The Hartree–Fock weight in InH₃, from energy moments

InH₃ is trigonal planar, in the yz plane with one bond along z. It has In–H = 1.74 Å. Ĥ is the Coulomb Hamiltonian of 6 electrons (18 more are frozen) in 11 orbitals: 3a₁′² 3e′⁴ of Hartree–Fock (RHF) in def2-TZVP (whose core potential replaces a further 28 electrons, not counted in the labels), and the span of their 8 most occupied MP2 natural virtuals. Its rounded integrals define a finite-basis problem, not the continuum one. Energies are in mEh, with totals counted from E(RHF) = −190.914 Eh. The Fock levels are 3a₁′ −559, 3e′ −405, 2a₂″ 237, 4a₁′ 326, 4e′ 452, 5e′ 607 and 2e″ 654. Percentages are uncertified weights of vectors in excitations i → a of the RHF determinant (only the largest are listed).

ψ is the lowest of 2361 ¹A₁ states (in C₂v), with energy E₀. Bound w = |⟨Φ|ψ⟩|², for the RHF determinant Φ, from its Lanczos coefficients a_k (diagonal) and b_k, which encode its energy moments, and a sharp floor under the second level. Bounds are rounded outwards. Widths are taken from the printed bounds; other table entries, intermediate steps and diagnostics use unrounded values.

As exceptions, (V/D)², the share of the variance and the share of the slack come from the printed numbers.

The second ¹A₁ level (75% 3e′ → 4a₁′), rounded down, is β = 427. A verified Cholesky factorization of Ĥ − β plus a rank-one term proves that only ψ lies below it (this step needs the whole matrix, and is not timed below). So w is Φ's whole weight below 427. These are the heaviest excitations in ψ, each with the norm V and mean energy D of its part of ĤΦ, and the first-order weight (V/D)² (all uncertified):
excitation | coupling V | energy D | (V/D)² | weight in ψ
3a₁′ 3e′ → 4a₁′ 4e′ | 104 | 1366 | 0.0058 | 0.0086
3e′² → 4a₁′² | 89 | 1060 | 0.0070 | 0.0086
3e′² → 4a₁′ 4e′ | 89 | 1175 | 0.0057 | 0.0071
3e′² → 4e′² | 103 | 1252 | 0.0068 | 0.0070
3a₁′ 3e′ → 2a₂″ 2e″ | 89 | 1459 | 0.0037 | 0.0043

Their V² make up 57% of the variance, b₁² = 281.50². With a₁ = 0, Cantelli's inequality gives w ≥ 427²/(427² + 281.50²) ≈ 0.697. Next, a₂ = 1298.43, so the Ritz values are 649.215 ∓ √(649.215² + 281.50²) = −58.40 and 1356.83. As E₀ is below the first, averaging (Ĥ − 1356.83)² in Φ gives w ≤ (281.50² + 1356.83²)/1415.23² ≈ 0.959 (Gauss). For the other side, the pivots of the Lanczos matrix minus β start from d₁ = −427, with d₂ = 1298.43 − 427 + 281.50²/427 = 1057.0. Closing the chain with a* = β + b₂²/d₂ = 427 + 446.35²/1057.0 = 615.5 makes β an eigenvalue, with the levels −73.2, 427 and 1560.1 (Gauss–Radau) and the lowest eigenvector (1, −0.2601, 0.1686). No spectrum with these moments has less weight below β (Chebyshev–Markov–Stieltjes), so w ≥ 1/(1 + 0.2601² + 0.1686²) ≈ 0.912.

Repeating this for 7 steps (49 ms to find a_k and b_k), the lowest levels also enclose E₀ (Lehmann, Ritz). The last column uses the uncertified w = 0.94834:
k | a_k | b_k | d_k | a* | E₀ ≥ | E₀ ≤ | w ≥ | w ≤ | width/(1 − w)
1 | 0 | 282 | −427 | 241 | −185.6 | 0 | 0.697 | 1 | 5.9
2 | 1298 | 446 | 1057 | 615 | −73.3 | −58.4 | 0.912 | 0.959 | 0.91
3 | 2040 | 800 | 1425 | 876 | −64.8 | −62.5 | 0.9417 | 0.9509 | 0.18
4 | 2335 | 904 | 1459 | 987 | −63.63 | −63.23 | 0.9469 | 0.9490 | 0.041
5 | 2914 | 1222 | 1927 | 1202 | −63.415 | −63.331 | 0.94807 | 0.94859 | 0.010
6 | 2549 | 1293 | 1347 | 1668 | −63.386 | −63.359 | 0.94826 | 0.94845 | 0.0037
7 | 2788 | 1278 | 1120 | 1886 | −63.3791 | −63.3710 | 0.948308 | 0.948376 | 0.0013

At k = 3, 72% of the slack is in the lower bound, whose spectrum puts 0.017 at 427. The true second level has no weight, and the heaviest excited levels have 0.0076 at 909 (36% 3e′² → 4e′²), 0.017 at 994 (25% 3e′² → 4a₁′ 4e′) and 0.0018 at 1142 (35% 3e′² → 4e′²), uncertified. Lowering β to 182 or 35 would leave w ≥ 0.923 or 0.825. Knowing E₀ = −63.38 would give Eckart's w ≥ 427/490.38 ≈ 0.870, and Gordon's w ≤ 1/(1 + (63.38/281.50)²) ≈ 0.952, and then [0.9425, 0.9490] at k = 2, [0.94747, 0.94847] at k = 3 and [0.94820, 0.94839] at k = 4.

Varying In–H, with new orbitals each time:
In–H | b₁ | a₂ | b₂ | β | w ≥ (Cantelli) | w at k = 2 | w later | heaviest excitation
1.50 Å | 285 | 1481 | 423 | 570 | 0.800 | [0.943, 0.967] | [0.9588, 0.9626] at k = 3 | 0.56% 3e′² → 4e′²
1.74 Å | 282 | 1298 | 446 | 427 | 0.697 | [0.912, 0.959] | [0.9469, 0.9490] at k = 4 | 0.86% 3a₁′ 3e′ → 4a₁′ 4e′
2.00 Å | 275 | 1082 | 464 | 275 | 0.499 | [0.834, 0.946] | [0.9203, 0.9230] at k = 5 | 1.9% 3e′² → 4a₁′²
2.30 Å | 266 | 848 | 470 | 121 | 0.171 | [0.606, 0.924] | [0.8588, 0.8627] at k = 7 | 4.8% 3e′² → 4a₁′²

So w falls at each step from 1.50 Å to 2.30 Å.